Ising frustrated two-leg ladder, with J₁, J₂, J₃, J₄, J₅ and h

Each cell of an infinite frustrated two-leg ladder has spins a and b, each ±1. A prime marks a spin of the previous cell, and a double prime one of the cell before that. The energy is the sum over cells of w = J₁ab + J₂(aa′ + bb′) + J₃(ab′ + ba′) + J₄(aa″ + bb″) + J₅(ab″ + ba″) − h(a + b). Bound the least energy per cell, E₀, over all sequences, for (J₁, J₂, J₃, J₄, J₅, h) = (2, −4, −2, 3, 2, 2), (6, 4, 4, 3, 4, 2) and (−5, 8, 2, 6, −7, 18).

Write a cell (a, b) as U = ++, X = +−, Y = −+ or D = −−. A sequence is a walk v → v′ on 16 states, the last two cells, and w(x) is the cost of appending x. For any function u, u(v′) − u(v) telescopes, so E₀ ≥ min [w + u(v′) − u(v)] over all steps. Any cycle's mean cost is an upper bound, and the best u reaches the minimum mean cycle.

For (2, −4, −2, 3, 2, 2), no step is cheaper than appending U to DU, so E₀ ≥ 2 − 8 − 4 − 6 − 4 − 4 = −24. Howard's policy iteration chooses one step p from each state, at first the cheapest. It keeps the best cycle, reroutes the states that miss it, and solves u(v) = w − (cycle mean) + u(v′) along p. The next round takes the steps of least w + u(v′). The table gives each round's p, after rerouting, and its u.

v | w(U) | w(X) | w(Y) | w(D) | p₁ | u₁ | p₂ | u₂ | p₃ | u₃
UU | −4 | −2 | −2 | 8 | U | 0 | X | 18/5 | D | 0
UX | 8 | −6 | 2 | −4 | D | −18 | D | 0 | D | −2
UY | 8 | 2 | −6 | −4 | D | −18 | D | 0 | D | −2
UD | 20 | −2 | −2 | −16 | D | −28 | D | −58/5 | D | −16
XU | −14 | 0 | −4 | 18 | U | −10 | Y | 8/5 | U | −6
XX | −2 | −4 | 0 | 6 | U | −8 | U | 26/5 | U | 0
XY | −2 | 4 | −8 | 6 | U | −8 | Y | 14/5 | Y | 0
XD | 10 | 0 | −4 | −6 | D | −18 | D | −8/5 | Y | −6
YU | −14 | −4 | 0 | 18 | U | −10 | X | 8/5 | U | −6
YX | −2 | −8 | 4 | 6 | X | −12 | X | 14/5 | X | 0
YY | −2 | 0 | −4 | 6 | U | −8 | U | 26/5 | U | 0
YD | 10 | −4 | 0 | −6 | D | −18 | D | −8/5 | X | −6
DU | −24 | −2 | −2 | 28 | U | −20 | U | −74/5 | U | −16
DX | −12 | −6 | 2 | 16 | U | −18 | U | −24/5 | U | −10
DY | −12 | 2 | −6 | 16 | U | −18 | U | −24/5 | U | −10
DD | 0 | −2 | −2 | 4 | X | −16 | X | −6/5 | U | −8

Gaps are relative to the full range of the energy per cell, from the minimum to the maximum mean cycle, 32.
Round 1: repeating (U) gives E₀ ≤ −4. A worst step, UU → UX, gives E₀ ≥ −2 − 18 = −20, a gap of 50%.
Round 2: repeating (DDXUY) gives E₀ ≤ −28/5. The worst step, DD → DU, gives E₀ ≥ −74/5 + 6/5 = −68/5, a gap of 25%.
Round 3: repeating (DDUU) gives E₀ ≤ −8. Take u = u₃. Then no excess Δ = w + u(v′) − u(v) + 8 is negative:

v | u | Δ(U) | Δ(X) | Δ(Y) | Δ(D)
UU | 0 | 4 | 4 | 4 | 0
UX | −2 | 12 | 4 | 12 | 0
UY | −2 | 12 | 12 | 4 | 0
UD | −16 | 28 | 12 | 12 | 0
XU | −6 | 0 | 12 | 8 | 16
XX | 0 | 0 | 4 | 8 | 8
XY | 0 | 0 | 12 | 0 | 8
XD | −6 | 8 | 4 | 0 | 0
YU | −6 | 0 | 8 | 12 | 16
YX | 0 | 0 | 0 | 12 | 8
YY | 0 | 0 | 8 | 4 | 8
YD | −6 | 8 | 0 | 4 | 0
DU | −16 | 0 | 20 | 20 | 36
DX | −10 | 0 | 12 | 20 | 28
DY | −10 | 0 | 20 | 12 | 28
DD | −8 | 0 | 4 | 4 | 12

Δ vanishes along DD → DU → UU → UD → DD, which repeats (UUDD), so E₀ = J₁ − 2J₄ − 2J₅ = −8. No other cycle ties. A cheapest fault, …(UUDD) UUUDD (UUDD)…, pays 4 on UU → UU. Now vary J₂ alone. As E₀ is concave, certificates at the crossings and limits (not shown) prove the whole table.

a ground state | E₀ | range
(U) | 4 + 2J₂ | J₂ ≤ −6
(UUDD) | −8 | −6 ≤ J₂ ≤ 2
(XY) | −4 − 2J₂ | J₂ ≥ 2

For (6, 4, 4, 3, 4, 2), no step is cheaper than appending U to DD, so E₀ ≥ 6 − 8 − 8 − 6 − 8 − 4 = −28.

v | w(U) | w(X) | w(Y) | w(D) | p₁ | u₁ | p₂ | u₂ | p₃ | u₃ | p₄ | u₄
UU | 32 | −6 | −6 | −20 | D | −12 | D | −12 | D | 0 | D | 0
UX | 16 | −6 | −6 | −4 | X | 2 | X | 2 | D | 82/7 | D | 82/7
UY | 16 | −6 | −6 | −4 | D | 2 | D | −2 | D | 82/7 | D | 82/7
UD | 0 | −6 | −6 | 12 | X | 0 | X | 0 | Y | 80/7 | Y | 80/7
XU | 18 | −8 | −4 | −6 | X | 2 | X | 2 | X | 86/7 | X | 86/7
XX | 2 | −8 | −4 | 10 | X | 0 | X | 0 | U | 160/7 | U | 160/7
XY | 2 | −8 | −4 | 10 | X | 4 | X | 4 | X | 28 | U | 160/7
XD | −14 | −8 | −4 | 26 | U | −2 | U | −6 | U | 50/7 | U | 50/7
YU | 18 | −4 | −8 | −6 | Y | 2 | Y | −2 | Y | 86/7 | Y | 86/7
YX | 2 | −4 | −8 | 10 | X | 4 | X | 4 | X | 192/7 | U | 160/7
YY | 2 | −4 | −8 | 10 | X | 8 | X | 8 | X | 32 | U | 160/7
YD | −14 | −4 | −8 | 26 | U | −2 | U | −6 | U | 50/7 | U | 50/7
DU | 4 | −6 | −6 | 8 | X | 4 | U | 0 | U | 88/7 | U | 88/7
DX | −12 | −6 | −6 | 24 | U | −2 | U | −2 | U | 62/7 | U | 62/7
DY | −12 | −6 | −6 | 24 | U | −2 | U | −6 | U | 62/7 | U | 62/7
DD | −28 | −6 | −6 | 40 | U | −16 | U | −20 | U | −48/7 | U | −48/7

Gaps are relative to the full range, 340/7.
Round 1: repeating (X) gives E₀ ≤ −8. The worst step, DU → UU, gives E₀ ≥ 4 − 12 − 4 = −12, a gap of 8.2%.
Round 2: repeating (X) gives E₀ ≤ −8. A worst step, UX → XD, gives E₀ ≥ −4 − 6 − 2 = −12, a gap of 8.2%.
Round 3: repeating (DYUYDUU) gives E₀ ≤ −60/7. The worst step, YY → YU, gives E₀ ≥ 2 + 86/7 − 32 = −124/7, a gap of 19%.
Round 4: repeating (DYUYDUU) gives E₀ ≤ −60/7. Take u = u₄. Then no excess Δ = w + u(v′) − u(v) + 60/7 is negative:

v | u | Δ(U) | Δ(X) | Δ(Y) | Δ(D)
UU | 0 | 284/7 | 100/7 | 100/7 | 0
UX | 82/7 | 176/7 | 96/7 | 96/7 | 0
UY | 82/7 | 176/7 | 96/7 | 96/7 | 0
UD | 80/7 | 68/7 | 0 | 0 | 16/7
XU | 86/7 | 100/7 | 0 | 4 | 12/7
XX | 160/7 | 0 | 4/7 | 32/7 | 20/7
XY | 160/7 | 0 | 4/7 | 32/7 | 20/7
XD | 50/7 | 0 | 16/7 | 44/7 | 144/7
YU | 86/7 | 100/7 | 4 | 0 | 12/7
YX | 160/7 | 0 | 32/7 | 4/7 | 20/7
YY | 160/7 | 0 | 32/7 | 4/7 | 20/7
YD | 50/7 | 0 | 44/7 | 16/7 | 144/7
DU | 88/7 | 0 | 12/7 | 12/7 | 108/7
DX | 62/7 | 0 | 116/7 | 116/7 | 216/7
DY | 62/7 | 0 | 116/7 | 116/7 | 216/7
DD | −48/7 | 0 | 128/7 | 128/7 | 340/7

Δ vanishes along XD → DU → UU → UD → DX → XU → UX → XD, which repeats (UUDXUXD), so E₀ = (3J₁ − 2J₂ − 2J₃ − 6J₄ − 10J₅ − 2h)/7 = −60/7. Other cycles, such as (UUDYUYD), have no excess either. In all, 12 steps on 11 states lie on such cycles. The largest eigenvalue of their adjacency matrix is the root 1.1041 of x⁷ − 2, whose logarithm, 0.099, is the residual entropy per cell. Now vary h ≥ 0 alone.

a ground state | E₀ | range
(UUDXUXD) | (−56 − 2h)/7 | 0 ≤ h ≤ 21/2
(UUD) | (−12 − 2h)/3 | 21/2 ≤ h ≤ 24
(UUX) | (36 − 4h)/3 | 24 ≤ h ≤ 36
(U) | 36 − 2h | h ≥ 36

For (−5, 8, 2, 6, −7, 18), no step is cheaper than appending U to UD, so E₀ ≥ −5 − 16 − 4 + 12 − 14 − 36 = −63.

v | w(U) | w(X) | w(Y) | w(D) | p₁ | u₁ | p₂ | u₂ | p₃ | u₃
UU | −23 | 5 | 5 | 13 | U | 0 | X | 37 | X | 37
UX | −43 | 17 | −7 | 33 | U | −18 | U | 0 | U | 0
UY | −43 | −7 | 17 | 33 | U | −18 | U | 0 | U | 0
UD | −63 | 5 | 5 | 53 | U | −36 | U | 6 | U | 6
XU | −21 | 31 | −21 | 11 | U | 2 | Y | 11 | Y | 11
XX | −41 | 43 | −33 | 31 | U | −16 | Y | 1 | Y | 1
XY | −41 | 19 | −9 | 31 | U | −16 | U | 2 | U | 2
XD | −61 | 31 | −21 | 51 | U | −34 | Y | 15 | U | 8
YU | −21 | −21 | 31 | 11 | U | 2 | X | 11 | X | 11
YX | −41 | −9 | 19 | 31 | U | −16 | U | 2 | U | 2
YY | −41 | −33 | 43 | 31 | U | −16 | X | 1 | X | 1
YD | −61 | −21 | 31 | 51 | U | −34 | X | 15 | U | 8
DU | −19 | 5 | 5 | 9 | U | 4 | X | 37 | X | 37
DX | −39 | 17 | −7 | 29 | U | −14 | U | 4 | U | 4
DY | −39 | −7 | 17 | 29 | U | −14 | U | 4 | U | 4
DD | −59 | 5 | 5 | 49 | U | −32 | U | 10 | U | 10

Gaps are relative to the full range, 81.
Round 1: repeating (U) gives E₀ ≤ −23. A worst step, XU → UY, gives E₀ ≥ −21 − 18 − 2 = −41, a gap of 22%.
Round 2: repeating (UYUX) gives E₀ ≤ −32. A worst step, XD → DU, gives E₀ ≥ −61 + 37 − 15 = −39, a gap of 8.6%.
Round 3: repeating (UYUX) gives E₀ ≤ −32. Take u = u₃. Then no excess Δ = w + u(v′) − u(v) + 32 is negative:

v | u | Δ(U) | Δ(X) | Δ(Y) | Δ(D)
UU | 37 | 9 | 0 | 0 | 14
UX | 0 | 0 | 50 | 27 | 73
UY | 0 | 0 | 27 | 50 | 73
UD | 6 | 0 | 35 | 35 | 89
XU | 11 | 37 | 52 | 0 | 38
XX | 1 | 1 | 75 | 0 | 70
XY | 2 | 0 | 51 | 22 | 69
XD | 8 | 0 | 59 | 7 | 85
YU | 11 | 37 | 0 | 52 | 38
YX | 2 | 0 | 22 | 51 | 69
YY | 1 | 1 | 0 | 75 | 70
YD | 8 | 0 | 7 | 59 | 85
DU | 37 | 13 | 0 | 0 | 10
DX | 4 | 0 | 46 | 23 | 65
DY | 4 | 0 | 23 | 46 | 65
DD | 10 | 0 | 31 | 31 | 81

Δ vanishes along UY → YU → UX → XU → UY, which repeats (UXUY), so E₀ = 2J₅ − h = −32. No other cycle ties. A cheapest fault, …(UXUY) XUY (UXUY)…, pays 27 on UY → YX. Now vary h ≥ 0 alone.

a ground state | E₀ | range
(UD) | −27 | 0 ≤ h ≤ 13
(UXUY) | −14 − h | 13 ≤ h ≤ 27
(U) | 13 − 2h | h ≥ 27